Inner projections for two particles in a three-dimensional trap, with softened dipolar repulsion

Two particles in ℝ³ have H = ½(p₁² + p₂² + r₁² + r₂²) + V in oscillator units, with V = 30/(1 + r³) at distance r. E is the second level with relative angular momentum 0 (as for bosons) and an unexcited centre of mass.

Bounds are rounded outwards (lower ones down, upper ones up). Gaps come from the printed numbers.

Write the state as f(r) times the free exp(−r²/4). On f, H = 3 + K + V, and means ⟨…⟩ have the weight r² exp(−r²/2). Here Krᵏ = k rᵏ − k(k + 1) rᵏ⁻², so Kr² = −6 + 2r², Kr³ = −12r + 3r³ and Kr⁴ = −20r² + 4r⁴. Its levels are 0, 2, 4, 6, 8, … ⟨Krᵏ⟩ = 0 and ⟨r⟩ = μ = 2√(2/π) ≈ 1.595769 give ⟨r²⟩ = 3, ⟨r³⟩ = 4μ, ⟨r⁴⟩ = 15, ⟨r⁵⟩ = 24μ, ⟨r⁶⟩ = 105, ⟨r⁷⟩ = 192μ, ⟨r⁸⟩ = 945, ⟨r⁹⟩ = 1920μ, ⟨r¹⁰⟩ = 10395 and ⟨r¹¹⟩ = 23040μ.

Schwarz's inequality gives V ≥ |g⟩⟨g|/⟨g²/V⟩ for any g. Choosing g = (K − ε)f makes this weaker repulsion solvable: it lifts as many of K's levels above ε as the quadratic form G = ⟨fg⟩ + ⟨g²/V⟩ has negative directions. Try f = 1 − (1/3)r², with Kf = 2 − (2/3)r² and 1/V = (1 + r³)/30:
⟨f²⟩ = ⟨1 − (2/3)r² + (1/9)r⁴⟩ = 1 − 2 + 5/3 = 2/3
⟨(1 + r³)f²⟩ = ⟨1 − (2/3)r² + r³ + (1/9)r⁴ − (2/3)r⁵ + (1/9)r⁷⟩ = 2/3 + (28/3)μ.
So G ≈ 0.51868(ε − 2)² − 0.66667(ε − 2), negative from 2.000 to 3.285. Hence E − 3 ≥ 3.285.

At ε = 4.907, two of three levels must be lifted:
f = 1 − 0.2982r² + 0.001812r³ + 0.01684r⁴
g ≈ −3.1178 − 0.021744r + 0.530067r² − 0.00345548r³ − 0.0152739r⁴ (used unrounded)
⟨fg⟩ ≈ −0.9704
⟨g²/V⟩ ≈ 0.4677;
f = 1 − 8.432r² + 9.83r³ − 2.311r⁴
g = 45.685 − 117.96r + 70.731824r² − 18.74581r³ + 2.096077r⁴
⟨fg⟩ ≈ −118.3486
⟨g²/V⟩ ≈ 118.3377.
G ≈ [[−0.5027, −0.000444], [−0.000444, −0.0109]] is negative definite, so E − 3 ≥ 4.907. Bazley's projection on 2, 3, 4, 8 and 16 of K's eigenfunctions gives 4.000, 4.705, 4.930, 4.97895 and 4.979100.

Building f from the first n of 1, r², r³, …, with Rayleigh–Ritz in the same, encloses E − 3. Gaps are relative to V's shift of this level, about 2.98.
n | lower | upper | gap | time
3 | 3.99 | 6.14 | 72% | 20 ms
4 | 4.90 | 5.03 | 4.4% | 20 ms
6 | 4.97878 | 4.97920 | 0.014% | 20 ms
8 | 4.979106 | 4.979127 | 0.00070% | 40 ms
12 | 4.97912125 | 4.97912168 | 1.4×10⁻⁵% | 70 ms
16 | 4.979121604 | 4.979121649 | 1.5×10⁻⁶% | 0.13 s
So 7.979121604 ≤ E ≤ 7.979121649.